Density-matrix bounds for mercaptoacetylene (HCCSH) as the C2–S bond stretches, (6e, 6o)

The model geometry is planar Cs, with these bond lengths in Å: C1–C2 1.21; C2–S 1.69; C1–H1 1.07; S–H2 1.34. Angles: C2–C1–H1 180°, C1–C2–S 180°, H2–S–C2 99°. From there C2–S is set to r = 1.69, 2, 2.5, 2.9, 3.4 and 4.2 Å, the pieces moving rigidly. At each point H is the Coulomb Hamiltonian of 6 electrons in the 6 natural orbitals of a ¹A′ CASSCF/cc-pVDZ solution, with 12 inner orbitals (10 a′, 2 a″) kept full. This finite model is defined by its integrals in double precision, and its lower bounds say nothing about the continuum.

Orbitals at 1.69 Å (Cs labels; main atomic weights):
1 (a′): σ(C2–S); S 3p 48%, C2 2s 25%
2 (a″): π(C1–C2); C1 2p 52%, C2 2p 47%
3 (a′): in-plane π(C1–C2); C2 2p 52%, C1 2p 47%
4 (a′): in-plane π*(C1–C2); C1 2p 52%, C2 2p 46%
5 (a″): π*(C1–C2); C2 2p 49%, C1 2p 47%
6 (a′): σ*(C2–S); S 3p 44%, C2 2s 23%, C2 2p 20%

E(r) is H's lowest singlet eigenvalue, in millihartree (mEh) from −474.354 hartree. The correlation energy will mean its depth below the restricted Hartree–Fock solution of H that is reached from Φ, the closed-shell determinant of these orbitals with most weight in that state. How do the lower bounds hold up along this path, and do MP2 or coupled cluster fall below them?

Energy bounds are rounded outwards (lower ones down, upper ones up), and MP2, CCSD and CCSD(T) energies towards E. The bounds' gaps, and the percentages that follow, come from the printed numbers.

⟨H⟩ is linear in the one- and two-electron density matrices (the moments), so its minimum under conditions that every state obeys is a lower bound, here certified in interval arithmetic. The minimizing moments are called the optimum. With annihilators a, occupations n = a†a and their total N, ⟨B†B⟩ ≥ 0 for any linear combination B of monomials aa (D), a†a† (Q) or a†a (G). For aaa (T1) or a†aa (T2), the three-electron terms cancel in ⟨B†B + BB†⟩ ≥ 0. The moments are spin-invariant, and obey the sum rules ⟨X(N − 6)⟩ = ⟨XS_z⟩ = 0 for X = 1 or a†a.

Full CI gives the trial state Ψ (¹A′), which is numerically exact, so the gaps below are the lower bounds' own slack.
r | natural occupations | weight of Φ | correlation energy | E ≤
1.69 Å | 1.98 1.94 1.94 0.06 0.06 0.02 | 0.93 | 89.6 | −89.395
2 Å | 1.95 1.94 1.93 0.07 0.06 0.05 | 0.91 | 103 | −70.927
2.5 Å | 1.93 1.93 1.81 0.19 0.07 0.07 | 0.84 | 133 | −4.939
2.9 Å | 1.92 1.92 1.59 0.41 0.08 0.08 | 0.74 | 169 | 27.716
3.4 Å | 1.92 1.92 1.31 0.69 0.08 0.08 | 0.60 | 219 | 43.369
4.2 Å | 1.92 1.92 1.09 0.91 0.08 0.08 | 0.49 | 274 | 47.855

Lower bounds, with each gap as a share of the correlation energy:
r | DQ | DQG | DQG+T1 | DQG+T1+T2
1.69 Å | −388 (333%) | −95.90 (7.3%) | −91.80 (2.7%) | −90.073 (0.76%)
2 Å | −436 (354%) | −79.32 (8.1%) | −73.88 (2.9%) | −71.728 (0.78%)
2.5 Å | −437 (325%) | −16.51 (8.7%) | −8.39 (2.6%) | −5.933 (0.75%)
2.9 Å | −430 (271%) | 13.83 (8.2%) | 23.83 (2.3%) | 26.664 (0.62%)
3.4 Å | −444 (223%) | 28.55 (6.8%) | 39.90 (1.6%) | 42.221 (0.52%)
4.2 Å | −460 (185%) | 33.41 (5.3%) | 44.91 (1.1%) | 46.664 (0.43%)
mean seconds | 0.09 | 0.2 | 0.3 | 1.2

Next is the DQG optimum, uncertified. An eigenvalue is the least value of a condition's mean square over B with coefficients of norm 1 (– if above −10⁻⁵).
r | DQG gap | largest difference from Ψ's occupations | T1 eigenvalue | T2 eigenvalue | gap closed by T1
1.69 Å | 6.505 | 0.0073 | −0.0047 | −0.0065 | 63%
2 Å | 8.393 | 0.0091 | −0.0068 | −0.011 | 65%
2.5 Å | 11.571 | 0.027 | −0.013 | −0.020 | 70%
2.9 Å | 13.886 | 0.044 | −0.019 | −0.028 | 72%
3.4 Å | 14.819 | 0.052 | −0.022 | −0.031 | 77%
4.2 Å | 14.445 | 0.053 | −0.021 | −0.029 | 80%

At 1.69 Å, Ψ has the leading weights |222000⟩ 0.931, |211110⟩ 0.021, |220200⟩ 0.017 (digits are occupations of that point's natural orbitals, in order). The DQG optimum violates T1, for example on orbitals 1 [σ(C2–S)], 2 [π(C1–C2)], 5 [π*(C1–C2)] and 6 [σ*(C2–S)]. Take B₁ = a₆↓a₆↑a₂↑ and B₂ = a₆↓a₅↑a₁↑ (braces are anticommutators).
rounded mean of | Ψ | DQG
{B₁†, B₁} = n₂↑n₆↑n₆↓ + (1−n₂↑)(1−n₆↑)(1−n₆↓) = 1 − n₂↑ − n₆↑ − n₆↓ + n₂↑n₆↑ + n₂↑n₆↓ + n₆↑n₆↓ | 0.0346 | 0.0378
{B₂†, B₂} = n₁↑n₅↑n₆↓ + (1−n₁↑)(1−n₅↑)(1−n₆↓) | 0.0029 | 0.0002
{B₁†, B₂} = [n₆↓ + (1−n₆↓)]a†₂↑a†₆↑a₅↑a₁↑ = a†₂↑a†₆↑a₅↑a₁↑ | 0.0089 | 0.0097
In the last column the cross term's size exceeds the Cauchy–Schwarz limit √(0.0378×0.0002) = 0.0027. For B = B₁ − 3B₂, ⟨B†B + BB†⟩ = 0.0378 + 9×0.0002 − 6×0.0097 = −0.0186, against 0.0073 in Ψ. Alone, this 2×2 block gives E ≥ −95.72, closing 2.8% of the gap.

That optimum also violates T2, for example on orbitals 1 [σ(C2–S)], 3 [in-plane π(C1–C2)], 4 [in-plane π*(C1–C2)] and 6 [σ*(C2–S)]. Take B₁ = a†₄↓a₆↓a₆↑ and B₂ = a†₃↓a₆↑a₁↓.
rounded mean of | Ψ | DQG
{B₁†, B₁} = (1−n₄↓)n₆↑n₆↓ + n₄↓(1−n₆↑)(1−n₆↓) = n₄↓ − n₄↓n₆↑ − n₄↓n₆↓ + n₆↑n₆↓ | 0.0362 | 0.0401
{B₂†, B₂} = n₁↓(1−n₃↓)n₆↑ + (1−n₁↓)n₃↓(1−n₆↑) | 0.0033 | −0.0001
{B₁†, B₂} = −[n₆↑ + (1−n₆↑)]a†₃↓a†₆↓a₄↓a₁↓ = −a†₃↓a†₆↓a₄↓a₁↓ | −0.0092 | −0.0100
The last column's −0.0001 for B₂ is already impossible, and the cross term makes it worse. For B = B₁ + 3B₂, ⟨B†B + BB†⟩ = 0.0401 − 9×0.0001 − 6×0.0100 = −0.0208, against 0.0107 in Ψ. Alone, this 2×2 block gives E ≥ −95.78, closing 1.8% of the gap.

At 3.4 Å, where the DQG gap is largest in mEh, Ψ has the leading weights |222000⟩ 0.601, |220200⟩ 0.305, |211110⟩ 0.015. The DQG optimum violates T1, for example on orbitals 1 [π(C1–C2)], 3 [σ(C2–S)], 4 [σ*(C2–S)] and 6 [π*(C1–C2)]. Take B₁ = a₄↓a₄↑a₁↑ and B₂ = a₆↓a₄↑a₃↑.
rounded mean of | Ψ | DQG
{B₁†, B₁} = n₁↑n₄↑n₄↓ + (1−n₁↑)(1−n₄↑)(1−n₄↓) = 1 − n₁↑ − n₄↑ − n₄↓ + n₁↑n₄↑ + n₁↑n₄↓ + n₄↑n₄↓ | 0.337 | 0.325
{B₂†, B₂} = n₃↑n₄↑n₆↓ + (1−n₃↑)(1−n₄↑)(1−n₆↓) | 0.015 | 0.000
{B₁†, B₂} = [n₄↑ + (1−n₄↑)]a†₁↑a†₄↓a₆↓a₃↑ = a†₁↑a†₄↓a₆↓a₃↑ | 0.050 | 0.060
In the last column B₂ has a mean square of about zero, which by Cauchy–Schwarz leaves no room for such a cross term. For B = B₁ − 4B₂, ⟨B†B + BB†⟩ = 0.325 + 16×0.000 − 8×0.060 = −0.155, against 0.177 in Ψ. Alone, this 2×2 block gives E ≥ 29.42, closing 5.9% of the gap.

That optimum also violates T2, for example on orbitals 1 [π(C1–C2)], 5 [in-plane π*(C1–C2)] and 6 [π*(C1–C2)]. Take B₁ = a†₅↑a₆↑a₁↑ and B₂ = a†₅↓a₆↑a₁↓.
rounded mean of | Ψ | DQG
{B₁†, B₁} = n₁↑(1−n₅↑)n₆↑ + (1−n₁↑)n₅↑(1−n₆↑) = n₅↑ − n₁↑n₅↑ + n₁↑n₆↑ − n₅↑n₆↑ | 0.008 | −0.001
{B₂†, B₂} = n₁↓(1−n₅↓)n₆↑ + (1−n₁↓)n₅↓(1−n₆↑) | 0.009 | −0.003
{B₁†, B₂} = −[n₆↑ + (1−n₆↑)]a†₁↑a†₅↓a₅↑a₁↓ = −a†₁↑a†₅↓a₅↑a₁↓ | −0.004 | −0.007
The last column's −0.003 for B₂ is already impossible, and the cross term makes it worse. For B = B₁ + B₂, ⟨B†B + BB†⟩ = −0.001 − 0.003 − 2×0.007 = −0.018, against 0.009 in Ψ. Alone, this 2×2 block gives E ≥ 29.07, closing 3.5% of the gap.

At 4.2 Å, Ψ has the leading weights |222000⟩ 0.494, |220200⟩ 0.410, |121110⟩ 0.016. The DQG optimum violates T2, for example on orbitals 1 [in-plane π(C1–C2)], 2 [π(C1–C2)], 5 [in-plane π*(C1–C2)] and 6 [π*(C1–C2)]. Take B₁ = a†₁↓a₂↓a₂↑ and B₂ = a†₅↑a₆↑a₂↑.
rounded mean of | Ψ | DQG
{B₁†, B₁} = (1−n₁↓)n₂↑n₂↓ + n₁↓(1−n₂↑)(1−n₂↓) = n₁↓ − n₁↓n₂↑ − n₁↓n₂↓ + n₂↑n₂↓ | 0.047 | 0.071
{B₂†, B₂} = n₂↑(1−n₅↑)n₆↑ + (1−n₂↑)n₅↑(1−n₆↑) | 0.009 | 0.000
{B₁†, B₂} = [n₂↑ + (1−n₂↑)]a†₂↓a†₅↑a₆↑a₁↓ = a†₂↓a†₅↑a₆↑a₁↓ | 0.015 | 0.023
In the last column B₂ has a mean square of about zero, which by Cauchy–Schwarz leaves no room for such a cross term. For B = B₁ − 3B₂, ⟨B†B + BB†⟩ = 0.071 + 9×0.000 − 6×0.023 = −0.067, against 0.038 in Ψ. Alone, this 2×2 block, the better of two tried, gives E ≥ 34.04, closing 4.4% of the gap.

MP2, CCSD (iterated from the CISD amplitudes) and CCSD(T) are floating-point values for the same H, on the restricted Hartree–Fock solution that Φ relaxes to. A value below a lower bound is marked with the first rung that shows it. A ? means that the printed bounds do not decide. Unmarked values lie above E.
r | HOMO–LUMO gap (hartree) | MP2 | CCSD | CCSD(T)
1.69 Å | 0.72 | −74.3 | −88.44 | −88.60
2 Å | 0.64 | −51.5 | −69.88 | −70.05
2.5 Å | 0.42 | 28.4 | −3.98 | −4.20
2.9 Å | 0.32 | 78.7 | 28.09 | 27.689 ?
3.4 Å | 0.25 | 111.5 | 42.39 ? | 41.40 < DQG+T1+T2
4.2 Å | 0.15 | 118.1 | 45.90 < DQG+T1+T2 | 31.9 < DQG
CCSD(T) is below this H's exact energy at 3.4 Å and 4.2 Å, at 4.2 Å by at least 46.664 − 31.9 = 14.764 mEh (5.4% of the correlation energy). CCSD is below this H's exact energy at 4.2 Å, by at least 46.664 − 45.90 = 0.764 mEh (0.28% of the correlation energy).

One point's lower bound and another's upper bound enclose E(4.2 Å) − E(1.69 Å), which the trial energies put at 137.25.
conditions | at least | at most | width over that
DQG | 33.41 − (−89.395) = 122.805 | 47.855 − (−95.90) = 143.755 | 15%
DQG+T1 | 44.91 − (−89.395) = 134.305 | 47.855 − (−91.80) = 139.655 | 3.9%
DQG+T1+T2 | 46.664 − (−89.395) = 136.059 | 47.855 − (−90.073) = 137.928 | 1.4%
DQG proves that 1.69 Å is the lowest of these points in this orbital space, whereas DQ cannot rule out 2 Å, 2.5 Å, 2.9 Å, 3.4 Å or 4.2 Å.